Testing a bound from the variance for a particle on the 4-sphere

(a) A particle on the unit 4-sphere has H = −∇² + V with V = −2 cos θ − cos²θ (ħ²/2m = 1), where θ is the angle from a pole. E₀ is its lowest energy. The ground state has no node, so work among functions of θ alone. Here ∇²ψ = ψ″ + 3ψ′ cot θ, with weight sin³θ. With c = cos θ ∈ [−1, 1], V = −c² − 2c. The state ψ = 1 − c/4 has mean energy η and variance σ². Let C = η − σ²/4, which is Temple's formula with the free problem's first spacing. Prove or refute the claim E₀ ≥ C.
(b) As in (a), with V = −2 cos θ − 2 cos²θ (which becomes −2c² − 2c).
(c) As in (a), with V = −2 cos θ − 6 cos²θ (which becomes −6c² − 2c).

Bounds are rounded outwards (lower ones down, upper ones up), energy variances are rounded up, and in the proof C is rounded towards E₀. Gaps and percentages come from the rounded numbers as printed.

(a) For ψ = 1 − c/4, Hψ = c³/4 − c²/2 − 3c. Averaging over the normalized measure, ⟨cⁿ⁺²⟩/⟨cⁿ⟩ = (n + 1)/(n + 5) and odd moments vanish, so ⟨c²⟩ = 1/5, ⟨c⁴⟩ = 3/35 and ⟨c⁶⟩ = 1/21. Then
  ‖ψ‖² = ⟨c²/16 − c/2 + 1⟩ = 1/80 + 1 = 81/80
  (ψ, Hψ) = ⟨−c⁴/16 + 3c³/8 + c²/4 − 3c⟩ = −3/560 + 1/20 = 5/112
  ‖Hψ‖² = ⟨c⁶/16 − c⁵/4 − 5c⁴/4 + 3c³ + 9c²⟩ = 1/336 − 3/28 + 9/5 = 407/240
so η = (5/112)/(81/80) = 25/567 and σ² = (407/240)/(81/80) − (25/567)² < 1.68. Exactly, σ² = 537836/321489, so C = 25/567 − (537836/321489)/4 > −0.375. Temple's inequality would need a proof that the rest of the spectrum in this sector lies above 25/567 + 4 = 2293/567.

Take ψ = 1 + c/2, so that ψ′ = −(1/2) sin θ. Averaging over the normalized measure, ⟨cⁿ⁺²⟩/⟨cⁿ⟩ = (n + 1)/(n + 5) and odd moments vanish, so ⟨c²⟩ = 1/5 and ⟨c⁴⟩ = 3/35. Then
  norm = ⟨c²/4 + c + 1⟩ = 1/20 + 1 = 21/20
  kinetic = ⟨−c²/4 + 1/4⟩ = −1/20 + 1/4 = 1/5
  potential = ⟨−c⁴/4 − 3c³/2 − 3c² − 2c⟩ = −3/140 − 3/5 = −87/140
and E₀ ≤ (1/5 − 87/140)/(21/20) = −59/147 < −0.401. That is less than C, so the claim is false.

A valid lower bound. For real W(θ), integrating ‖ψ′ + Wψ‖² by parts gives H = A†A + U, with A = d/dθ + W and U = V + div W − W², where div W = W′ + 3W cot θ. As A†A ≥ 0, E₀ ≥ inf U, and a number lies under U if the difference can be written with no negative term. With W = a sin θ, U = (a² − 1)c² + (4a − 2)c − a², and inf U is largest near a = 0.500. For W = (1/2) sin θ,
  div W = 2c and W² = 1/4 − c²/4
  U = −3c²/4 − 1/4
  U + 1 = 3/4 − 3c²/4 = (3/4)(1 − c²) ≥ 0
so E₀ ≥ −1.

So −1.000 ≤ E₀ ≤ −0.401, a gap of 23% of the zero-point energy (2.58). Numerically (uncertified) E₀ ≈ −0.4198. On the same scale the lower bound misses it by 22%, and the upper by 0.73%. C ≈ −0.3741 lies above the numerical E₀ by 1.8% of that scale. The next level in this sector is near 3.63, against η ≈ 0.0441.

(b) For ψ = 1 − c/4, Hψ = c³/2 − 3c²/2 − 3c. Averaging over the normalized measure, ⟨cⁿ⁺²⟩/⟨cⁿ⟩ = (n + 1)/(n + 5) and odd moments vanish, so ⟨c²⟩ = 1/5, ⟨c⁴⟩ = 3/35 and ⟨c⁶⟩ = 1/21. Then
  ‖ψ‖² = ⟨c²/16 − c/2 + 1⟩ = 1/80 + 1 = 81/80
  (ψ, Hψ) = ⟨−c⁴/8 + 7c³/8 − 3c²/4 − 3c⟩ = −3/280 − 3/20 = −9/56
  ‖Hψ‖² = ⟨c⁶/4 − 3c⁵/2 − 3c⁴/4 + 9c³ + 9c²⟩ = 1/84 − 9/140 + 9/5 = 367/210
so η = (−9/56)/(81/80) = −10/63 and σ² = (367/210)/(81/80) − (10/63)² < 1.71. Exactly, σ² = 20252/11907, so C = −10/63 − (20252/11907)/4 = −6953/11907 > −0.584. Temple's inequality would need a proof that the rest of the spectrum in this sector lies above −10/63 + 4 = 242/63.

Take ψ = 1 + c/2, so that ψ′ = −(1/2) sin θ. Averaging over the normalized measure, ⟨cⁿ⁺²⟩/⟨cⁿ⟩ = (n + 1)/(n + 5) and odd moments vanish, so ⟨c²⟩ = 1/5 and ⟨c⁴⟩ = 3/35. Then
  norm = ⟨c²/4 + c + 1⟩ = 1/20 + 1 = 21/20
  kinetic = ⟨−c²/4 + 1/4⟩ = −1/20 + 1/4 = 1/5
  potential = ⟨−c⁴/2 − 5c³/2 − 4c² − 2c⟩ = −3/70 − 4/5 = −59/70
and E₀ ≤ (1/5 − 59/70)/(21/20) = −30/49 < −0.612. That is less than C, so the claim is false.

A valid lower bound. With W = (bc + a) sin θ, U = b²c⁴ + 2abc³ + (a² − b² + 5b − 2)c² + (−2ab + 4a − 2)c − a² − b, and inf U is largest near a = 0.541 and b = 0.361. For W = (3c/8 + 11/20) sin θ,
  div W = 15c²/8 + 11c/5 − 3/8 and W² = −9c⁴/64 − 33c³/80 − 259c²/1600 + 33c/80 + 121/400
  U = 9c⁴/64 + 33c³/80 + 59c²/1600 − 17c/80 − 271/400
  U + 37/50 = (c − 2/5)²[(c + 1)(9c/64 + 123/320) + 79/53600] + (2601/53600)(c + 32/255)² ≥ 0
so E₀ ≥ −37/50 = −0.74.

So −0.740 ≤ E₀ ≤ −0.612, a gap of 3.8% of the zero-point energy (3.34). Numerically (uncertified) E₀ ≈ −0.6575. On the same scale the lower bound misses it by 2.5%, and the upper by 1.4%. C ≈ −0.5839 lies above the numerical E₀ by 2.2% of that scale. The next level in this sector is near 3.21, against η ≈ −0.159.

(c) For ψ = 1 − c/4, (H + 1)ψ = 3c³/2 − 11c²/2 − 13c/4 + 1. Averaging over the normalized measure, ⟨cⁿ⁺²⟩/⟨cⁿ⟩ = (n + 1)/(n + 5) and odd moments vanish, so ⟨c²⟩ = 1/5, ⟨c⁴⟩ = 3/35 and ⟨c⁶⟩ = 1/21. Then
  ‖ψ‖² = ⟨c²/16 − c/2 + 1⟩ = 1/80 + 1 = 81/80
  (ψ, (H + 1)ψ) = ⟨−3c⁴/8 + 23c³/8 − 75c²/16 − 7c/2 + 1⟩ = −9/280 − 15/16 + 1 = 17/560
  ‖(H + 1)ψ‖² = ⟨9c⁶/4 − 33c⁵/2 + 41c⁴/2 + 155c³/4 − 7c²/16 − 13c/2 + 1⟩ = 3/28 + 123/70 − 7/80 + 1 = 311/112
so η = −1 + (17/560)/(81/80) = −550/567 and σ² = (311/112)/(81/80) − (17/567)² < 2.75. Exactly, σ² = 881396/321489, so C = −550/567 − (881396/321489)/4 > −1.656. Temple's inequality would need a proof that the rest of the spectrum in this sector lies above −550/567 + 4 = 1718/567.

Take ψ = 1 + c + c², so that ψ′ = (−2c − 1) sin θ. Averaging over the normalized measure, ⟨cⁿ⁺²⟩/⟨cⁿ⟩ = (n + 1)/(n + 5) and odd moments vanish, so ⟨c²⟩ = 1/5, ⟨c⁴⟩ = 3/35 and ⟨c⁶⟩ = 1/21. Then
  norm = ⟨c⁴ + 2c³ + 3c² + 2c + 1⟩ = 3/35 + 3/5 + 1 = 59/35
  kinetic = ⟨−4c⁴ − 4c³ + 3c² + 4c + 1⟩ = −12/35 + 3/5 + 1 = 44/35
  potential = ⟨−6c⁶ − 14c⁵ − 22c⁴ − 18c³ − 10c² − 2c⟩ = −2/7 − 66/35 − 2 = −146/35
and E₀ ≤ (44/35 − 146/35)/(59/35) = −102/59 < −1.728. That is less than C, so the claim is false.

A valid lower bound. With W = (bc + a) sin θ, U = b²c⁴ + 2abc³ + (a² − b² + 5b − 6)c² + (−2ab + 4a − 2)c − a² − b, and inf U is largest near a = 0.644 and b = 1.13. For W = (6c/5 + 3/5) sin θ,
  div W = 6c² + 12c/5 − 6/5 and W² = −36c⁴/25 − 36c³/25 + 27c²/25 + 36c/25 + 9/25
  U = 36c⁴/25 + 36c³/25 − 27c²/25 − 26c/25 − 39/25
  U + 21/10 = (36/25)(c² + c/2 − 7/12)² + (1/5)(c − 1/2)² + c²/25 ≥ 0
so E₀ ≥ −21/10 = −2.1.

So −2.100 ≤ E₀ ≤ −1.728, a gap of 6.0% of the zero-point energy (6.24). Numerically (uncertified) E₀ ≈ −1.7580. On the same scale the lower bound misses it by 5.5%, and the upper by 0.48%. C ≈ −1.6554 lies above the numerical E₀ by 1.6% of that scale. The next level in this sector is near 1.51, against η ≈ −0.970.